Magnetization steps of spins 1/2 on a 10-site fragment of the triangular lattice

All 10 sites have spin s = 1/2. H = Σ J Sᵢ·Sⱼ over 12 bonds:
J = 1 on 1–2, 1–3, 2–3, 3–4, 4–5, 4–8, 5–6, 5–9, 6–9, 7–8, 7–10, 8–10
Bound the lowest energy E(S) of each total spin. With M the total Sᶻ, which M are provably the ground state's in H − hM?

Bounds on E(S) are rounded outwards (lower ones down, upper ones up). Gaps, steps and percentages come from the printed numbers.

The polarized state has E(5) = 12×0.25 = 3. A magnon Σ uᵢS⁻ᵢ lowers this by ε if εuᵢ = Σⱼ J sⱼ(uᵢ − uⱼ). Here Σⱼ J sⱼ is 1 on {1,2,6,7,9,10} and 1.5 on {3,4,5,8}, which leads to ε(ε − 1)(ε − 3/2)³(ε − 5/2)(ε² − 2ε + 1/4)² = 0. The largest ε is 2.5. Magnons are bosons whose hard cores and SᶻSᶻ repulsion (J > 0) only raise the energy, so E(5 − k) ≥ 3 − 2.5k, and ε is the saturation field. A mode with this ε has u = 6 on {4}, 1 on {1,2,6,7,9,10} and −4 on {3,5,8}.

For S = 3, split H − (72/41)M into solvable pieces, whose minima add up to a lower bound. S(A) sums the spins on the sites A, and a ⊗ b → c gives the sizes of two spins and of their sum. M′ is a piece's own M:
  (9/41) S₁·S₂ − (9/41)M′ is least at 1/2 ⊗ 1/2 → 0: (9/41)×(−3/4) − (9/41)×0 = −27/164; likewise S₆·S₉ and S₇·S₁₀
  (6/41) S₃·S(1,4) − (9/41)M′ is least at 1/2 ⊗ 1 → 1/2: (6/41)×(−1) − (9/41)×(1/2) = −21/82; likewise S₃·S(2,4), S₅·S(4,6), S₅·S(4,9), S₈·S(4,7) and S₈·S(4,10)
  (3/41) S₃·S(1,2,4) − (6/41)M′ is least at 1/2 ⊗ 3/2 → 1: (3/41)×(−5/4) − (6/41)×1 = −39/164; likewise S₅·S(4,6,9) and S₈·S(4,7,10)
  (26/41) S₄·S(3,5,8) is least at 1/2 ⊗ 3/2 → 1: (26/41)×(−5/4) = −65/82
  (16/41) S(1,2,3)² − (48/41)M′ is least at spin 1/2: (16/41)×(3/4) − (48/41)×(1/2) = −12/41; likewise S(5,6,9)² and S(7,8,10)²
Bonds in several pieces get their full J: 32/41 + 9/41 = 1 on 1–2; 32/41 + 6/41 + 3/41 = 1 on 1–3; 26/41 + 2×6/41 + 3/41 = 1 on 3–4 (and bonds equivalent by symmetry). The pieces' fields total 48/41 + 2×9/41 + 6/41 = 72/41 on 1, 2, 3, 5…10; 6×9/41 + 3×6/41 = 72/41 on 4. Subtract the squares' s(s+1) terms, 108/41. The sum is −3×27/164 − 6×21/82 − 3×39/164 − 65/82 − 3×12/41 − 108/41 = −289/41, so at M = S, E(S) ≥ −289/41 + (72/41)S.

A moment bound minimizes ⟨H⟩ requiring only ⟨O†O⟩ ≥ 0 for spin polynomials O of a given degree (at degree 3, scalars and vectors on connected sites), and that S² acts as S(S+1) in the moments used. From degree 2 it also uses two facts about a sector's lowest state: ⟨[H, Sᵢ·Sⱼ×Sₖ]⟩ = 0, and ⟨[O, [H, O]]⟩ ≥ 0 for O = Σ c Sᵢ·Sⱼ. At S = 3 the sizes are 7 (<0.1 s), 49 (<0.1 s) and 62 (<0.1 s) moments. Certified bounds on E(S), with the pieces retuned for each S:
S | multiplets | magnons ≥ | pieces ≥ | degree 1 ≥ | degree 2 ≥ | degree 3 ≥ | trial ≤
4 | 9 | 0.500 | 0.300 | −2.930 | 0.499 | 0.499 | 0.500
3 | 35 | −2.000 | −1.781 | −4.501 | −1.319 | −1.250 | −1.240
2 | 75 | −4.500 | −3.500 | −5.208 | −2.906 | −2.892 | −2.884
1 | 90 | −7.000 | −3.500 | −5.575 | −3.501 | −3.501 | −3.499
0 | 42 | −9.500 | −3.500 | −5.501 | −3.432 | −3.415 | −3.414

Relative to the spectrum's width, about 3 + 3.499 = 6.499, the worst gaps to the trial energies are 94% for magnons (at S = 0), 9.5% for pieces (at S = 2), 53% for degree 1 (at S = 4), 1.2% for degree 2 (at S = 3) and 0.15% for degree 3 (at S = 3).

M = S is lowest wherever its trial energy − hS is below the lower bound − hS′ of every other spin S′. That proves these steps below saturation:
  M = 1 between h = 0 and −2.892 + 3.499 = 0.607
  M = 2 between h = −2.884 + 3.5 = 0.616 and −1.25 + 2.884 = 1.634
  M = 3 between h = −1.24 + 2.892 = 1.652 and 0.5 + 1.24 = 1.74
  M = 4 between h = 0.5 + 1.25 = 1.75 and 3 − 0.5 = 2.5
The widest of these, at 2/5 of the full M, spans 41% of the saturation field. With the upper and lower bounds swapped, the same test shows that S = 0 is never lowest at any h ≥ 0.